An electron and a repulsive charge in a hard sphere with an electric field and a magnetic field

In atomic units and without spin, H = ½(p + A)² + 1/r + 20z, with A = 5(−y, x, 0), in the continuum ball r < 1, with ψ = 0 at its wall. Enclose E, the lowest level with L_z = 0. Levels are counted within that sector.

Bounds are rounded outwards (lower ones and floors down, upper ones up). Gaps come from the printed numbers.

Split off U = 20z + 12.5(x² + y²), which is at least −20 in the ball. The rest, including 5L_z, separates, and local energies bound its first levels:
level | orbital | at least | with U = −20
1 | 1s | 7.27 | −12.73
2 | 2p | 11.92 | −8.08
3 | 3d | 18.23 | −1.77
4 | 2s | 22.79 | 2.79
5 | 4f | 25.92 | 5.92
6 | 3p | 32.17 | 12.17
7 | 5g | 34.91 | 14.91

Try f = (1 − r)Y(0, 0), where Y(ℓ, m) are normalized spherical harmonics with Condon–Shortley signs.
  zY(0, 0) = r[(√3/3)Y(1, 0)], and ⟨r⟩ = 1/2.
  (x² + y²)Y(0, 0) = r²[(2/3)Y(0, 0) − (2√5/15)Y(2, 0)], and ⟨r²⟩ = 2/7.
With ⟨½p²⟩ = 5 and ⟨1/r⟩ = 5/2, E ≤ 5 + 2.5 + 50/21 ≤ 9.89, and the variance is 53.72. Temple's bound E ≥ ⟨H⟩ − variance/(ρ − ⟨H⟩) needs a floor ρ under level 2 but above ⟨H⟩, and −8.08 is too low.

To raise it, replace U by sU − 20(1 − s), so that every level rises with s. A floor ρ for one level then stays valid at larger s. There, each negative root of (H − ρ)v = μ(H − ρ)²v in a basis gives a floor ρ + 1/μ for one of the levels below (Lehmann). With 105 polynomials, and each s chosen beforehand from their Ritz values:
s | floor used | new floors, from level 1 | seconds, given the matrices
0.1 | 14.91 for level 7 | −10.57, −5.87, 0.49, 5.03, 8.22, 14.35 | 0.005
0.35 | 14.35 for level 6 | −5.92, −0.28, 6.13, 10.44, 13.97 | 0.005
0.5 | 13.97 for level 5 | −3.54, 3.04, 9.50, 13.53 | 0.005
0.65 | 13.53 for level 4 | −1.38, 6.24, 12.85 | 0.005
0.95 | 12.85 for level 3 | 2.51, 12.19 | 0.004
With ρ = 12.19 as the floor for level 2, the single function f gives E ≥ 9.881 − 53.72/2.309 ≥ −14. Three orthogonal functions, each normalized, do better:
function | row of H | row of H² | coefficient
(1 − r)Y(0, 0) | 9.88, 6.17, −1.29 | 151.35, 144.53, −2.92 | 5
r(1 − r)Y(1, 0) | 6.17, 14.33, 6.67 | 144.53, 342.33, 232.12 | −3
r²(1 − r)Y(2, 0) | −1.29, 6.67, 22.53 | −2.92, 232.12, 763.88 | 1
That mixture has ⟨H⟩ ≈ 160.48/35 ≈ 4.59, ⟨H²⟩ ≈ 1870.78/35 ≈ 53.45 and variance 32.4, so 0.3 ≤ E ≤ 4.6.

Lehmann's lower bound is Temple's for the best mixture. Here it and Ritz's upper bound use polynomials in r, x, y and z that vanish at the wall, and Δ ≈ 10.0 is the distance to level 2.
degree | functions | Lehmann from 12.19 | Ritz | gap/Δ | seconds, given the matrices
1 | 1 | −14 | 10 | 2.4 | 0.003
2 | 3 | 0.0 | 5.4 | 0.54 | 0.005
3 | 6 | 2.4 | 3.8 | 0.14 | 0.004
4 | 10 | 2.93 | 3.26 | 0.033 | 0.004
5 | 15 | 3.054 | 3.140 | 0.0086 | 0.004
7 | 28 | 3.1155 | 3.1187 | 3.2e-4 | 0.004
9 | 45 | 3.118399 | 3.118427 | 2.8e-6 | 0.006
11 | 66 | 3.11842570 | 3.11842582 | 1.2e-8 | 0.008
The first floor, −8.08, is below E itself.

The best function has ⟨z⟩ ≈ −0.477 (f has 0) and ⟨x² + y²⟩ ≈ 0.124 (f has 0.190), and its largest weights are 0.4446 on Y(0, 0), 0.4111 on Y(1, 0), 0.1215 on Y(2, 0), 0.0203 on Y(3, 0) and 0.0023 on Y(4, 0) (uncertified).

Scaling the applied fields:
factor | steps in s | level 2's floor before | after | lower | upper
0.1 | 1 | 9.92 | 11.95 | 7.2130 | 7.2131
0.3 | 1 | 5.92 | 11.86 | 6.7542 | 6.7543
0.7 | 4 | −2.08 | 12.81 | 4.9294 | 4.9295
1 | 5 | −8.08 | 12.19 | 3.1184 | 3.1185
1.3 | 6 | −14.08 | 13.15 | 1.0847 | 1.0848